A one-dimensional cluster ABC with contact forces

The real line holds one particle A of mass 1, one particle B of mass 9 and one particle C of mass 3. H = Σpᵢ²/2mᵢ + Σgᵢⱼδ(xᵢ − xⱼ) over three pairs (ħ = 1), where g(AB) = −1, g(AC) = −1 and g(BC) = 0. Is ABC stable, and where is the bottom E of its spectrum?

Decimal bounds, including those on the margin of stability, are rounded outwards (lower ones down, upper ones up). Percentages come from the printed bounds.

A pair of reduced mass μ has the cusp exp(−κ|x|), with κ = −μg: κ(AB) = 1 × 9/10 = 9/10, κ(AC) = 1 × 3/4 = 3/4 and κ(BC) = 0 × 9/4 = 0. So AB is bound at −½ × 9/10 × 1 = −9/20 and AC is bound at −½ × 3/4 × 1 = −3/8.

Hall–Post: the internal kinetic energy is the sum of the pairs' relative ones with weights (mᵢ + mⱼ)/13, and each weight divides that pair's energy. That gives E ≥ −(9/20)/(10/13) − (3/8)/(4/13) = −1443/800 ≥ −1.8038.

Barta: E is at least the least Hψ/ψ of any positive ψ. The product ψ of the three cusps cancels every δ, and decays in each gap at the rate a = Σκ of the pairs spanning it. With vᵢ = −∂ᵢ ln ψ/mᵢ, the three orderings up to reflection have
ordering | a | v | Hψ/ψ = −Σ½mv² | probability
ABC | 33/20, 3/4 | −33/20, 1/10, 1/4 | −1089/800 − 9/200 − 3/32 = −3/2 | 3/11
ACB | 33/20, 9/10 | −33/20, 1/4, 1/10 | −1089/800 − 3/32 − 9/200 = −3/2 | 5/22
BAC | 9/10, 3/4 | −1/10, 3/20, 1/4 | −9/200 − 9/800 − 3/32 = −3/20 | 1/2
The least value, in ABC and ACB, proves E ≥ −3/2 = −1.5000. The probabilities go as 1/Πa, and averaging gives E ≤ −33/40 = −0.8250.

The v need not be a gradient. Squaring ∂ᵢ + mᵢvᵢ proves E ≥ −max Σ½mv² whenever the separation speeds of two neighbours, before and after their exchange, add up to at least −2g: 2 for AB, 2 for AC and 0 for BC. The optimum rounds to this, with v reversed and negated in mirror images.
ordering | v | Σ½mv²
ABC | −1.38, 0.08, 0.21 | 1.04715
ACB | −1.38, 0.21, 0.08 | 1.04715
BAC | −0.26, 0.28, 0.69 | 1.05755
In ABC, for instance, AB has 1.46 + 0.54 = 2 with BAC and BC has 0.13 − 0.13 = 0 with ACB. Hence E ≥ −1.05755.

For an upper bound, let the rate in a gap depend freely on the two groups that it separates: a = 1.5 for A–BC, 1.4 for B–AC and 1.2 for C–AB.
ordering | probability, rounded to sum to 1 | v | Σ½mv² | contacts Σga
ABC | 0.3415 | −1.5, 1/30, 0.4 | 1.370 | −1.5
ACB | 0.2927 | −1.5, 1/30, 7/45 | 1.236 | −1.5
BAC | 0.3658 | −7/45, 0.2, 0.4 | 0.3689 | −1.4 − 1.2 = −2.6
The unrounded entries give E ≤ −0.9380, and sums of 3, 8 and 24 such functions give −0.9558, −0.9655 and −0.9670 (0.67 s).

Against E ≤ −0.9670, relative gaps are 87% for Hall–Post, 55% for Barta and 8.5% for the unrounded v, whose bound is −1.0496 (8 ms). Uncertified, the optimum's multipliers (and the trial state) give probability 0.405 (0.368) to ABC, 0.239 (0.327) to BAC and 0.356 (0.305) to ACB, while ⟨δ⟩ is 1.12 (1.04) for AB, 0.98 (0.90) for AC and 0.52 (0.76) for BC.

Thresholds are −9/20 for C + AB, −3/8 for B + AC and 0 for A + BC. So ABC is stable, by at least 0.5170 and at most 0.5996, against C + AB.